Levels of a power-law potential in two dimensions, bounded by its classical partition function

In the continuum in two dimensions, H = −∇² + V(r) (ħ = 1, mass ½), with V(r) = r. Bound the lowest level E for |m| = 0, 1, 2, 3, 4, 8 and 10, from integrals of the Boltzmann factor e^(−tV). Errors, in brackets, are relative to the kinetic energy.

Bounds are rounded outwards (lower ones down, upper ones up). Errors come from the printed numbers, unless stated otherwise.

Dividing out r^|m| makes each of these levels a ground state in D = 2 + 2|m| dimensions. There the classical partition function is Z = cJ/t^(D/2), with J = ∫r^(D−1) e^(−tV) dr and c = 2^(1−D)/Γ(D/2). Golden–Thompson gives e^(−tE) ≤ Z for every t (Symanzik's bound). One can instead bound the kinetic energy by the density's entropy (log-Sobolev), and then use Gibbs' variational principle. That raises the bound to E ≥ (D ln(e/2) − ln Z)/t, which is exact for an oscillator. For comparison, Hardy's inequality gives E ≥ min[V + 0.25(D − 2)²/r²]. From above, ψ = e^(−tV/2) has the energy ⟨V⟩ + 0.25t²⟨V′²⟩, where V′ = 1. Integrals are enclosed in interval arithmetic, and errors are measured from the middle of a validated node count's interval.

For m = 0, D = 2, c = 1/2, J = Γ(2)/t² and 1.7372 < E < 1.7373, with a kinetic energy near 0.579.
- Symanzik, at t = 2.2: J ≈ 0.2066 and ln Z ≈ −3.059, so E ≥ 1.390 (60%).
- Log-Sobolev, at t = 1.8: J ≈ 0.30864, so tE is at least about 0.6137 + 2.4565, and E ≥ 1.705 (5.6%). Numerically, Gibbs' step causes 81% of the unrounded error.
- The trial state, at t = 1.6: ⟨V⟩ ≈ 1.2500 and ⟨V′²⟩ ≈ 1.00000, so E ≤ 1.891 (27%).

The log-Sobolev bound in the other sectors:
|m| | c | t | J | ln Z | lower
1 | 1/8 | 2.1 | 0.30851 | −4.7393 | 2.841 (3.2%)
2 | 1/64 | 2.4 | 0.62793 | −7.2506 | 3.788 (2.3%)
3 | 1/768 | 2.6 | 2.4135 | −9.5848 | 4.630 (1.8%)
4 | 1/12288 | 2.8 | 12.251 | −12.0589 | 5.402 (1.5%)
8 | 1/5284823040 | 3.3 | 165130 | −21.1189 | 8.073 (0.88%)
10 | 1/7610145177600 | 3.6 | 2.9491×10⁷ | −26.5512 | 9.250 (0.72%)

The other two lower bounds, the trial state's upper bound, and the true level with its uncertified kinetic energy:
|m| | Hardy | Symanzik | trial state | E between | ⟨T⟩
1 | 1.889 (103%) | 2.315 (58%) | 3.001 (13%) | 2.8720 and 2.8721 | 0.957
2 | 2.99 (65%) | 3.08 (58%) | 3.94 (9.6%) | 3.8175 and 3.8176 | 1.27
3 | 3.93 (47%) | 3.77 (57%) | 4.77 (7.2%) | 4.6581 and 4.6582 | 1.55
4 | 4.76 (37%) | 4.40 (57%) | 5.527 (5.4%) | 5.4290 and 5.4291 | 1.81
8 | 7.55 (20%) | 6.58 (56%) | 8.178 (3.0%) | 8.0966 and 8.0967 | 2.70
10 | 8.77 (16%) | 7.53 (56%) | 9.349 (2.5%) | 9.2721 and 9.2722 | 3.09

Hardy beats Symanzik for |m| = 3, 4, 8 and 10, but never beats log-Sobolev here.

Where the rounded working above lands on a short decimal, the bound is taken one unit further out, to allow for the digits not shown.